The mixture A₃B₂ in a three-dimensional trap, with Coulomb forces

Three bosons A of mass 1 and two bosons B of mass 6 move in ℝ³, each with p²/2m + ½mx² (ħ = ω = 1). A pair at distance r has V = 1/r for AA, V = 3/r for AB and V = 9/r for BB. E is the ground-state energy.

Bounds, including those on the pairs' levels, are rounded outwards (lower ones down, upper ones up). The gap and its percentage come from the printed numbers.

The total mass is 3 + 12 = 15. Post's identity makes H − 3/2 a sum of pair terms ½wp² + ½kr² + V, with k = mm′/15 and w = (m + m′)²/(15mm′). Bazley's projection certifies their levels.
pair | number | k | w | √(wk) | first order | level ≥
AA | 3 | 1/15 | 4/15 | 0.1333 | 0.2000 + 0.7979 | 0.7283
AB | 6 | 2/5 | 49/90 | 0.46667 | 0.7000 + 3.1340 | 2.7181
BB | 1 | 12/5 | 4/15 | 0.8000 | 1.2000 + 17.5897 | 9.3933
So E ≥ 1.5 + 3 × 0.7283 + 6 × 2.7181 + 9.3933 = 29.3868.

The internal kinetic energy of A₃ and B₂ can be reshared, since any normalized mix of pᵢ − P/N, pⱼ − P′/N′ and two species' relative momentum is conjugate to r, with P and P′ their total momenta. A share s from N bosons of total mass M gives like pairs w = 4s/M, and n unlike pairs √w = Σ√(s(N − 1)²/Mn) + √((M + M′)²/15MM′n). A gives 0.2 (was 1/5) to AA and 0.8 (was 4/5) to AB; B gives 0.21 (was 1/5) to AB and 0.79 (was 4/5) to BB (0.40 s to optimize).
pair | w, rounded down | √(wk) | first order | level ≥
AA | 0.2 × 4/3 ≥ 0.26666 | 0.1333 | 0.2000 + 0.7979 | 0.7283
AB | [√(0.8 × 2/9) + √(0.21 × 1/72) + √(5/72)]² ≥ 0.54636 | 0.46749 | 0.7012 + 3.1313 | 2.7188
BB | 0.79 × 1/3 ≥ 0.26333 | 0.7950 | 1.1925 + 17.6451 | 9.3888
Now E ≥ 1.5 + 3 × 0.7283 + 6 × 2.7188 + 9.3888 = 29.3865.

From above take exp(−½Σar²), with a = 0.024 for AA, 0.15 for AB and 0.28 for BB. A pair has ⟨r²⟩ = (3/2)R and ⟨1/r⟩ = 2/√(πR), where R is its resistance in a network of conductances a. Modes within A have stiffness 3 × 0.024 + 2 × 0.15 = 0.372 and within B have stiffness 3 × 0.15 + 2 × 0.28 = 1.01. Energies are rounded up.
pair | R | (3/4)a(1/m + 1/m′) | (3/4)kR | ⟨V⟩ | all such pairs
AA | 2/0.372 ≈ 5.3763 | 0.0360 | 0.2689 | 0.4867 | 2.3748
AB | (2/3)/0.372 + (1/2)/1.01 + 1/0.9000 ≈ 3.3983 | 0.1313 | 1.0195 | 1.8364 | 17.9232
BB | 2/1.01 ≈ 1.9802 | 0.0700 | 3.5644 | 7.2168 | 10.8512
With the centre of mass, E ≤ 32.6492.

So 29.3868 ≤ E ≤ 32.6492. The gap 3.2624 is 17% of the trial state's Σ|⟨V⟩| = 19.7, and resharing left a wider one, 3.2627, with its rounded shares and levels. Gaussians of the unrounded widths overshoot the reshared levels by totals of 0.1935 for AA, 1.5461 for AB and 1.4921 for BB, leaving 0.0310 for the trial state's extra kinetic energy and rounding.

Scaling every V gives:
V for AB | A's share to AB | Post | reshared | upper
0.6/r | 0.79 | 13.689 | 13.692 | 14.140
12/r | 0.8 | 66.258 | 66.258 | 77.905